The ground-state spin of Mn₆Cr as a centred wheel with 6 spokes

Sites 1…6 are Mn²⁺ (s = 5/2); site 7 is Cr³⁺ (s = 3/2). H = Σ J Sᵢ·Sⱼ over 12 bonds (model values, cm⁻¹):
J = 10 on 1–2, 1–6, 1–7, 2–3, 2–7, 3–4, 3–7, 4–5, 4–7, 5–6, 5–7, 6–7
Without diagonalizing, which total spin from 1/2 to 33/2 has the least energy E(S)? M is the total Sᶻ.

Bounds are rounded outwards (lower ones down, upper ones up) unless marked “about”. Differences and the percentage come from the printed bounds.

Lieb–Mattis fails on the loop 1–2–7–1, with its 3 antiferromagnetic bonds. A best collinear state turns 2, 4, 6 down and frustrates 1–7, 3–7, 5–7, for an energy −600 + 2×112.5 = −375 and |M| = 3/2.

S(A) sums the spins on the sites A, and a ⊗ b → c gives the sizes of two spins and of their sum. In a coupled state Sᵢ acts as gᵢS(A) (projection theorem), with g = 1 at first. Joining A to B adds the energy K times the product S(A)·S(B), where K = Σ J gᵢgⱼ over the bonds between them:
  Align S(1,3,5) to 15/2: g = 1/3.
  Align S(2,4,6) to 15/2: g = 1/3.
  S(1,3,5) with S(2,4,6), 15/2 ⊗ 15/2 → 2: product (6 − 63.75 − 63.75)/2 = −60.75, K = 6×10×(1/3)×(1/3) = 20/3, energy −405; g scales by 1/2 and 1/2.
  S(1…6) with S₇, 2 ⊗ 3/2 → 1/2: product (0.75 − 6 − 3.75)/2 = −4.5, K = 6×10×(1/6) = 10, energy −45.
So min E ≤ −405 − 45 = −450, with S = 1/2. A matrix-product state certifies E(1/2) ≤ −463.6. Any sector with a lower bound above that is out.

Split H − 45M into solvable pieces, whose minima add up to a lower bound. M′ is a piece's own M:
  5 S₁·S₂ − 15M′ is least at 5/2 ⊗ 5/2 → 2: 5×(−5.75) − 15×2 = −58.75; likewise S₁·S₆, S₂·S₃, S₃·S₄, S₄·S₅ and S₅·S₆
  2.5 S(1,2,7)² − 7.5M′ is least at spin 1/2: 2.5×0.75 − 7.5×(1/2) = −1.875; likewise S(1,6,7)², S(2,3,7)², S(3,4,7)², S(4,5,7)² and S(5,6,7)²
Bonds in several pieces get their full J: 2×5 = 10 on 1–2, 1–7 (and bonds equivalent by symmetry). The pieces' fields total 2×15 + 2×7.5 = 45 on 1…6; 6×7.5 = 45 on 7. Subtract the squares' s(s+1) terms, 318.75. The sum is −6×58.75 − 6×1.875 − 318.75 = −682.5, so at M = S, E(S) ≥ −682.5 + 45S. That reaches −463.6 at S ≈ 4.86, and excludes S ≥ 11/2.

A moment bound minimizes ⟨H⟩ requiring only ⟨O†O⟩ ≥ 0 for spin polynomials O of a given degree (at degree 3, scalars and vectors on connected sites), and that S² acts as S(S+1) in the moments used. Optimality adds two facts about a sector's lowest state: ⟨[H, Sᵢ·Sⱼ×Sₖ]⟩ = 0, and ⟨[O, [H, O]]⟩ ≥ 0 for O = Σ c Sᵢ·Sⱼ. Certified bounds on E(S) (costs are for S = 1/2), with a dash where one wasn't run:
S | multiplets | degree 1 (4 moments, <0.1 s) ≥ | degree 2 (34, <0.1 s) ≥ | + optimality (34, 0.1 s) ≥ | + degree 3 (155, 0.9 s) ≥ | trial ≤
1/2 | 790 | −553.10 | −464.82 | −464.50 | −464.50 | −463.60
3/2 | 1476 | −550.01 | −459.44 | −459.08 | −458.00 | −457.87
5/2 | 1974 | −539.93 | −447.25 | – | – | –
7/2 | 2240 | −523.12 | −428.25 | – | – | –
9/2 | 2270 | −499.62 | −402.42 | – | – | –
At S = 1/2 the degree 3 minimization didn't converge, so the previous column's bound is repeated.
The spins not listed are already excluded.

Degree 1 removes none; degree 2 removes S = 3/2 to 9/2. E(1/2) is enclosed to 0.9 cm⁻¹ (0.19% of 463.6). So the ground state has S = 1/2, and not the collinear 3/2. The lowest level of another spin lies between −458 + 463.6 = 5.6 and −457.87 + 464.5 = 6.63 cm⁻¹ higher. In H − hM, no higher spin crosses before h = 5.6 cm⁻¹, about 6.0 T at g = 2 (0.9337 cm⁻¹ per tesla).

Uncertified, symmetrized ⟨Sᵢ·Sⱼ⟩ at S = 1/2 in the last relaxation (trial state in brackets), for one bond of each symmetry class: −6.98 (−6.98) on 1–2, −0.75 (−0.75) on 1–7.